Stark shift of silylphosphine at 300 kV/cm

Treat silylphosphine (SMILES [SiH3]P) as a rigid rotor with principal axes a, b and c, ignoring nuclear spin. Its calculated dipole (B3LYP/def2-SVPD) is 0.22 D along the a axis and 0.56 D along the c axis. With no angular momentum about the field, a state is a function of the field's direction n = (x, y, z) in the frame (a, b, c). In GHz, with its rounded rotational constants, a coupling of 0.5034 per D·kV/cm and L = −i n×∇ on the unit sphere,

H = 50.98 L_x² + 5.433 L_y² + 5.409 L_z² − 33.2x − 84.6z.

Bound its lowest eigenvalue E, and how well 300 kV/cm orients the dipole. All claims are about this model, not about experiment.

Bounds, including derived ones and any figure marked "at least", are rounded outwards (lower ones down, upper ones up), and the field term's minimum is rounded down. Gaps and percentages come from the printed bounds.

The field term alone gives E ≥ −90.8813. To use the kinetic energy, take Barta's bound E ≥ min Hψ/ψ with ψ = exp(k·n). The linear part of this local energy is (10.842k_x − 33.2)x + (56.413k_z − 84.6)z, when k_y = 0, and the rest is −50.98(n×k)_x² − 5.433(n×k)_y² − 5.409(n×k)_z². Cancelling the linear part, with k ≈ (3.06, 0, 1.5), proves E ≥ −166, worse than before. The better choice k = (0.7, 0, 0.77) has

Hψ/ψ ≈ −25.61x − 41.16z − 3.22x² + 5.86xz − 32.88y² − 2.66z².

Add 32.9(x² + y² + z² − 1), which is zero, and complete the squares:

29.68(x + 0.09867z − 0.4315)² + 0.02355y² + 29.95(z − 0.645)² − 50.89.

Done in exact fractions, this gives E ≥ −50.9.

From above, k = (1, 0, 1.1) has |⟨n⟩| = coth 2|k| − 1/(2|k|) = 0.66891, with |k| = 1.4866, and energy (0.66891/1.4866)(5.421·1² + 28.2065·1.1² − 33.2·1 − 84.6·1.1). Hence E ≤ −39.0.

For a convergent ladder, keep the spherical harmonics up to J, and within the rest replace the field term by its minimum, about −90.8813. That lowers H and leaves only shell J + 1 coupled; higher shells lie above 5.409(J + 2)(J + 3) − 90.8813. At J = 0 the coupled levels solve E = −33.2²/[3(−80.04 − E)] − 84.6²/[3(−34.47 − E)], the rest of shell 1 lies at −34.49, and the bound is the least of all these.

J | lower | Ritz (upper) | gap/|E| | time
0 | −89 | 0 | 222% | 6 ms
1 | −68 | −34 | 85% | 4 ms
2 | −43.6 | −39.5 | 10% | 5 ms
3 | −40.198 | −40.111 | 0.22% | 7 ms
4 | −40.1524 | −40.1498 | 0.0065% | 7 ms
5 | −40.151465 | −40.151416 | 0.00012% | 8 ms
6 | −40.151451 | −40.151449 | 5.0×10⁻⁶% | 10 ms

So the exponentials miss E by 27% from below and 2.9% from above, and the ladder passes them at J = 2 and J = 2. Second-order perturbation theory, −(33.2²/10.842 + 84.6²/56.413)/3 = −76.2, is too low by at least 36. Harmonic libration about the field, with quanta 31.42 and 90.34, gives half their sum less 90.8813, or −30, too high by at least 10. Taken alone, the dipole along a gives [−17.069, −17.068] and the dipole along c gives [−32.276, −32.275]; their sum is too low by at least 9.1.

E is concave in the field, and its slope against the relative field is −√(33.2² + 84.6²)⟨cos⟩, for the angle between dipole and field. At 297 and 303 kV/cm it is at least −39.5662 and −40.7386, against at most −40.1514 midway. So (−39.5662 + 40.1514)/0.01 ≤ √(33.2² + 84.6²)⟨cos⟩ ≤ (−40.1514 + 40.7386)/0.01, and for silylphosphine ⟨cos⟩ lies in [0.6439, 0.6462]. The last Ritz state has ⟨n⟩ = (0.44, 0, 0.52), uncertified, for a dipole along (0.365, 0, 0.931). The next eigenvalue of this H, 10.842 above E without a field, lies in [−13.02494, −13.02491] by the last row's matrices, which is 27.1265 to 27.1266 above it.

Gaps and ratios use the printed bounds unless stated. Intermediate decimals and uncertified values are each rounded from full precision. The comparisons with E use the table's best bounds, which are tighter than the worked exponentials'.